Symmetry sectors of the t–J model on a tetrahedron

The bonds ⟨ij⟩ are 1–2, 1–3, 1–4, 2–3, 2–4, 3–4. N electrons, at most one to a site, hop with amplitude −t and interact by Σ J(Sᵢ·Sⱼ − nᵢnⱼ/4). Enclose the lowest eigenvalue E₀, and find its symmetry, for
  (a) N = 3; t = 1; J = 6
  (b) N = 3; t = 1; J = 4
  (c) N = 3; t = 3; J = 1
  (d) N = 3; t = −1; J = 6

(a) Label an empty site 0, and order the creation operators by site, ↑ before ↓. A symmetry relabels them, and reordering gives a sign. Take Sᶻ = 1/2, which every multiplet has. Split the 12 states by their signs under the site swap (1 2)(3 4) and the site swap (1 3)(2 4). In a sector, the amplitudes of a few configurations fix the rest, and each row below gives Hψ at one of them.

Sector (+ +), on ↑↑↓0, ↑↓↑0, ↑↓0↑: [[−5, 4, −4], [4, −5, −4], [−4, −4, −5]]. Its characteristic polynomial is x³ + 15x² + 27x − 243 = (x − 3)(x + 9)². The lowest root is −9.

Sector (+ −), on ↑↑↓0, ↑↓↑0, ↑↓0↑: [[−5, 2, −2], [2, −7, −4], [−2, −4, −7]]. Its polynomial is x³ + 19x² + 95x + 77 = (x + 1)(x + 7)(x + 11). The lowest root is −11.

Sector (− +), on ↑↑↓0, ↑↓↑0, ↑↓0↑: [[−7, 2, 4], [2, −5, 2], [4, 2, −7]]. Its polynomial is that of (+ −).

Sector (− −), on ↑↑↓0, ↑↓↑0, ↑↓0↑: [[−7, 4, 2], [4, −7, 2], [2, 2, −5]]. Its polynomial is that of (+ −).

So E₀ = −11, in sectors (+ −), (− +) and (− −). Every level of the other sector is at least 2.00 higher. A bound from the fully symmetric sector alone would have been false.

(b) Split the 12 states by their signs under the site swap (1 2)(3 4) and the site swap (1 3)(2 4).

Sector (+ +), on ↑↑↓0, ↑↓↑0, ↑↓0↑: [[−3, 3, −3], [3, −3, −3], [−3, −3, −3]]. Its polynomial is x³ + 9x² − 108 = (x − 3)(x + 6)². The lowest root is −6.

Sector (+ −), on ↑↑↓0, ↑↓↑0, ↑↓0↑: [[−3, 1, −1], [1, −5, −3], [−1, −3, −5]]. Its polynomial is x³ + 13x² + 44x + 32 = (x + 1)(x + 4)(x + 8). The lowest root is −8.

Sector (− +), on ↑↑↓0, ↑↓↑0, ↑↓0↑: [[−5, 1, 3], [1, −3, 1], [3, 1, −5]]. Its polynomial is that of (+ −).

Sector (− −), on ↑↑↓0, ↑↓↑0, ↑↓0↑: [[−5, 3, 1], [3, −5, 1], [1, 1, −3]]. Its polynomial is that of (+ −).

So E₀ = −8, in sectors (+ −), (− +) and (− −). Every level of the other sector is at least 2.00 higher. A bound from the fully symmetric sector alone would have been false.

(c) Split the 12 states by their signs under the site swap (1 2)(3 4) and the site swap (1 3)(2 4).

Sector (+ +), on ↑↑↓0, ↑↓↑0, ↑↓0↑: [[2, 7/2, −7/2], [7/2, 2, −7/2], [−7/2, −7/2, 2]]. Each diagonal entry, less the sizes of the rest of its row, gives the start of a Gershgorin disc: −5, −5, −5. So no level is below −5.

Sector (+ −), on ↑↑↓0, ↑↓↑0, ↑↓0↑: [[2, −5/2, 5/2], [−5/2, −4, −7/2], [5/2, −7/2, −4]]. Its polynomial is x³ + 6x² − (99/4)x − 405/4 = (x − 9/2)(x + 3)(x + 15/2). The lowest root is −15/2 = −7.5.

Sector (− +), on ↑↑↓0, ↑↓↑0, ↑↓0↑: [[−4, −5/2, 7/2], [−5/2, 2, −5/2], [7/2, −5/2, −4]]. Its polynomial is that of (+ −).

Sector (− −), on ↑↑↓0, ↑↓↑0, ↑↓0↑: [[−4, 7/2, −5/2], [7/2, −4, −5/2], [−5/2, −5/2, 2]]. Its polynomial is that of (+ −).

So E₀ = −15/2 = −7.5, in sectors (+ −), (− +) and (− −). Every level of the other sector is at least 2.50 higher. A bound from the fully symmetric sector alone would have been false.

(d) Split the 12 states by their signs under the site swap (1 2)(3 4) and the site swap (1 3)(2 4).

Sector (+ +), on ↑↑↓0, ↑↓↑0, ↑↓0↑: [[−7, 2, −2], [2, −7, −2], [−2, −2, −7]]. Its polynomial is x³ + 21x² + 135x + 243 = (x + 3)(x + 9)². The lowest root is −9.

Sector (+ −), on ↑↑↓0, ↑↓↑0, ↑↓0↑: [[−7, 4, −4], [4, −5, −2], [−4, −2, −5]]. Its polynomial is x³ + 17x² + 59x − 77 = (x − 1)(x + 7)(x + 11). The lowest root is −11.

Sector (− +), on ↑↑↓0, ↑↓↑0, ↑↓0↑: [[−5, 4, 2], [4, −7, 4], [2, 4, −5]]. Its polynomial is that of (+ −).

Sector (− −), on ↑↑↓0, ↑↓↑0, ↑↓0↑: [[−5, 2, 4], [2, −5, 4], [4, 4, −7]]. Its polynomial is that of (+ −).

So E₀ = −11, in sectors (+ −), (− +) and (− −). Every level of the other sector is at least 2.00 higher. A bound from the fully symmetric sector alone would have been false.